Metropolis dynamics of an Ising chain with a three-spin coupling

Each site of an infinite chain has a spin + or −. A configuration's weight has a factor 2 for each triple of consecutive spins whose product is +, 2 for each pair of equal neighbours and 2 for each + spin. Each site flips at the rate min(1, new weight/old weight). Bound the generator's gap Δ in equilibrium.

All bounds are rounded outwards (lower ones down, upper ones up). The percentage width comes from the printed bounds, as does the percentage after “at least”, which is rounded down.

Minus the generator is H = Σhᵢ, where hᵢ flips site i (the dot), and is a projector times the sum g of its two rates:
context | + → − | − → + | g
++·++ | 1/64 | 1 | 65/64
++·+− −+·++ | 1/16 | 1 | 17/16
++·−+ +−·++ +−·−− −+·−− −−·+− −−·−+ | 1 | 1 | 2
++·−− −+·+− −−·++ −−·−− | 1/4 | 1 | 5/4
+−·+− +−·−+ −+·−+ | 1 | 1/4 | 5/4

Path coupling gives Δ ≥ κ if a one-site difference between two copies always heals faster, by κ, than it spreads. It spreads to a neighbour at the difference of that neighbour's two flip rates. The worst contexts, one for each net rate:
context | healing rate | spreading rates at offsets −2,−1,1,2 | net
++++·++−− | 65/64 | 3/64, 63/64, 15/16, 3/4 | −109/64
+−−+·+−−+ | 5/4 | 3/4, 3/4, 3/4, 3/4 | −7/4
−+++·++−− | 65/64 | 3/16, 63/64, 15/16, 3/4 | −59/32
+−−+·++−− | 17/16 | 3/4, 3/4, 15/16, 3/4 | −17/8
−−++·++−− | 65/64 | 3/4, 15/16, 15/16, 3/4 | −151/64
So it fails.

On 2 free sites (in parentheses) between fixed ones, the slowest blocks of H are
++(++,+−,−+,−−)++: [[2,−1,−1,0], [−64,128,0,−64], [−64,0,128,−64], [0,−64,−64,128]]/64, characteristic polynomial x(x − 2)(32x² − 129x + 67), eigenvalues 0, 0.612, 2, 3.42
++(++,+−,−+,−−)+− (and 1 more with this spectrum): [[5,−4,−1,0], [−64,128,0,−64], [−64,0,128,−64], [0,−64,−16,80]]/64, characteristic polynomial x(x − 2)(256x² − 852x + 365), eigenvalues 0, 0.505, 2, 2.82
++(++,+−,−+,−−)−− (and 1 more with this spectrum): [[5,−4,−1,0], [−16,20,0,−4], [−16,0,32,−16], [0,−16,−16,32]]/16, characteristic polynomial x(64x³ − 356x² + 581x − 286), eigenvalues 0, 0.956, 1.51, 3.10
+−(++,+−,−+,−−)−− (and 3 more with this spectrum): [[8,−4,−4,0], [−4,8,0,−4], [−1,0,2,−1], [0,−4,−4,8]]/4, eigenvalues 0, 1, 2, 7/2
−+(++,+−,−+,−−)+−: [[2,−1,−1,0], [−16,32,0,−16], [−16,0,32,−16], [0,−4,−4,8]]/16, characteristic polynomial x(x − 2)(16x² − 42x + 11), eigenvalues 0, (21 − √265)/16, 2, (21 + √265)/16

On 3 free sites, the slowest blocks of H are
−+(+++,++−,+−+,+−−,−++,−+−,−−+,−−−)+−: [[9,−4,−1,0,−4,0,0,0], [−64,144,0,−64,0,−16,0,0], [−64,0,192,−64,0,0,−64,0], [0,−64,−16,144,0,0,0,−64], [−64,0,0,0,144,−16,−64,0], [0,−64,0,0,−64,192,0,−64], [0,0,−16,0,−64,0,144,−64], [0,0,0,−64,0,−16,−64,144]]/64, characteristic polynomial x(4x − 5)(4x − 13)²(1024x⁴ − 9872x³ + 31496x² − 37081x + 10320), eigenvalues 0, 0.395, 5/4, 2.17, 2.66, …
−+(+++,++−,+−+,+−−,−++,−+−,−−+,−−−)−− (and 1 more with this spectrum): [[6,−4,−1,0,−1,0,0,0], [−16,24,0,−4,0,−4,0,0], [−16,0,48,−16,0,0,−16,0], [0,−16,−16,48,0,0,0,−16], [−16,0,0,0,48,−16,−16,0], [0,−16,0,0,−16,48,0,−16], [0,0,−4,0,−4,0,12,−4], [0,0,0,−16,0,−16,−16,48]]/16, characteristic polynomial x(x − 2)(x − 4)(64x⁵ − 744x⁴ + 3070x³ − 5517x² + 4156x − 957), eigenvalues 0, 0.399, 1.22, 2, 2.04, …

A short certificate, checked exactly, is M = 0.5{h₁,h₂} + 0.5{h₂,h₃} + {h₁,h₃} + ΣᵢΣ_P aᵢ(P) g(P) Pᵢ ≥ 0, where h = Σg(P) P, with one projector P for each context:
context | g | a₁, a₂, a₃ | g − Σa
++·++ | 65/64 | 0.25, 0.32, 0.25 | 0.195625
++·+− | 17/16 | −0.13, 0.48, 0.52 | 0.1925
++·−+ | 2 | 0.72, 0.58, 0.51 | 0.19
++·−− | 5/4 | 0.4, 0.45, 0.21 | 0.19
+−·++ | 2 | 0.5, 0.58, 0.73 | 0.19
+−·+− | 5/4 | 0.16, 0.5, 0.4 | 0.19
+−·−+ | 5/4 | 0.8, −0.4, 0.66 | 0.19
+−·−− | 2 | 0.6, 0.6, 0.61 | 0.19
−+·++ | 17/16 | 0.52, 0.48, −0.13 | 0.1925
−+·+− | 5/4 | 0.35, 0.4, 0.31 | 0.19
−+·−+ | 5/4 | 0.4, 0.5, 0.16 | 0.19
−+·−− | 2 | 1.2, 0, 0.61 | 0.19
−−·++ | 5/4 | 0.21, 0.5, 0.35 | 0.19
−−·+− | 2 | 0.6, 0, 1.21 | 0.19
−−·−+ | 2 | 0.5, 0.6, 0.71 | 0.19
−−·−− | 5/4 | 0.3, 0.5, 0.26 | 0.19
The anticommutators have total weight 1 at each distance up to 2, as in H², and farther terms commute and have products ≥ 0. So the translates of M add up to at most H² − 0.19H, and Δ ≥ 0.19.

The transfer matrix on ++, +−, −+, −− is [[8,1,0,0], [0,0,2,4], [4,2,0,0], [0,0,4,2]]. From x⁴ − 10x³ + 12x² + 144 = 0 its top eigenvalue is 8.303, with left vector (1, 0.1387, 0.07581, 0.08802) and right (1, 0.3032, 0.5548, 0.3521). Unrounded, these give P(+++) = 0.864, P(++−) = 0.0328, P(+−+) = 0.0166, P(+−−) = 0.0211, P(−++) = 0.0328, P(−+−) = 0.00497, P(−−+) = 0.0211, P(−−−) = 0.00669, which add up to 1 before rounding.

Upper bounds. A test function Σₓe^(ikx)uₓ gives Δ ≤ f/S, its Dirichlet form over its variance, per site. Below, [w] is 1 where the string w occurs and 0 elsewhere. For u = [+++] at k = 0, f sums probability × rate × |change|² over one direction of each move that contributes: ++(−→+)++ 0.01253 × 1 × 9; ++(−→+)+− 0.001900 × 1 × 4; ++(−→+)− 0.01832 × 1 × 1; −+(−→+)++ 0.001900 × 1 × 4; −+(−→+)+− 0.0002881 × 1 × 1; −(−→+)++ 0.01832 × 1 × 1. S is the Fourier sum of the covariances at all distances, and both come from unrounded values. The best few distinct bounds from each length of string, with k the best multiple of π/2 or π/3 for each u:
u | mean | covariance at distance 0, 1, … | k | S | f | Δ ≤
spin | 0.869 | 0.245, 0.0940, 0.0295 | 0 | 0.549 | 0.238 | 0.434
[++] | 0.897 | 0.0926, 0.0598, 0.0283 | 0 | 0.3066 | 0.1055 | 0.345
[+−] | 0.0377 | 0.0363, −0.00142, 0.000766 | 0 | 0.03829 | 0.02042 | 0.534
[+++] | 0.864 | 0.117, 0.0859, 0.0555 | 0 | 0.4880 | 0.1649 | 0.338
[++−] | 0.0328 | 0.0317, −0.00107, −0.00107 | 0 | 0.02545 | 0.01521 | 0.598
[++++] | 0.832 | 0.139, 0.109, 0.0798, 0.0515 | 0 | 0.7015 | 0.2442 | 0.349
Optimizing u on 3, 4, 5, 7, 9 sites (4, 8, 16, 64, 256 parameters, 0.3 s) gives Δ ≤ 0.3353, 0.3340, 0.3337, 0.3335, 0.3335 at k = 0.

Lower bounds. Let εₘ be the least nonzero level of m consecutive terms with the worst fixed boundary. Terms more than 2 apart commute, so their products are ≥ 0, and ‖h‖ ≤ 2. Squaring the block and adding its translates, as Knabe did, then gives Δ ≥ (mεₘ − 2² × 2)/(m − 2), which no length below makes positive. More flexibly, a semidefinite program makes Σᵢⱼhᵢhⱼ/(m − |i − j|) − γΣhᵢ/m + Y⊗1 − 1⊗Y ≥ 0 on the block, where Y acts on the excited states of m − 1 terms, within each class of strings that they connect. Over all translates Y cancels and only distant products are missing, so H² ≥ γH and Δ ≥ γ.
m | largest matrix | εₘ ≥ | that boundary | unknowns in Y | γ | seconds
3 | 8 | 0.3952 | −+…+− | 96 | 0.260 | 0.05
4 | 16 | 0.3814 | −+…+− | 448 | 0.317 | 0.1
5 | 32 | 0.3544 | −+…+− | 1920 | 0.3297 | 2
6 | 64 | 0.3571 | −+…+− | 7936 | 0.3320 | 78
7 | 128 | 0.3538 | −+…+− | – | not run | 0.1
8 | 256 | 0.3502 | −+…+− | – | not run | 0.5

What mattered at m = 5. Each version of that inequality is limited by a worst block state (uncertified), whose products at distance 0, 1, … add up to about the best γ, in units of its energy.
version | % of its energy in the leading contexts | products by distance | γ
Y = 0 | ++·++: 23.8, ++·+−: 19.8, −+·++: 19.8, ++·−+: 10.8, the rest: 25.8 | 1.2964, −1.0781, −0.1330, 0.0099, 0.0031 | 0.0982
no products beyond distance 2 | ++·++: 29, ++·+−: 12, −+·++: 12, ++·−+: 9, the rest: 38 | 1.305, −0.794, −0.220 | 0.290
full | ++·++: 62, ++·−+: 9, +−·++: 9, ++·+−: 5, the rest: 15 | 1.216, −0.869, −0.024, 0.004, 0.003 | 0.3297

So 0.3320 ≤ Δ ≤ 0.3335, a width of 0.45% of the upper bound. The level ε₈ exceeds Δ by at least 5.0%.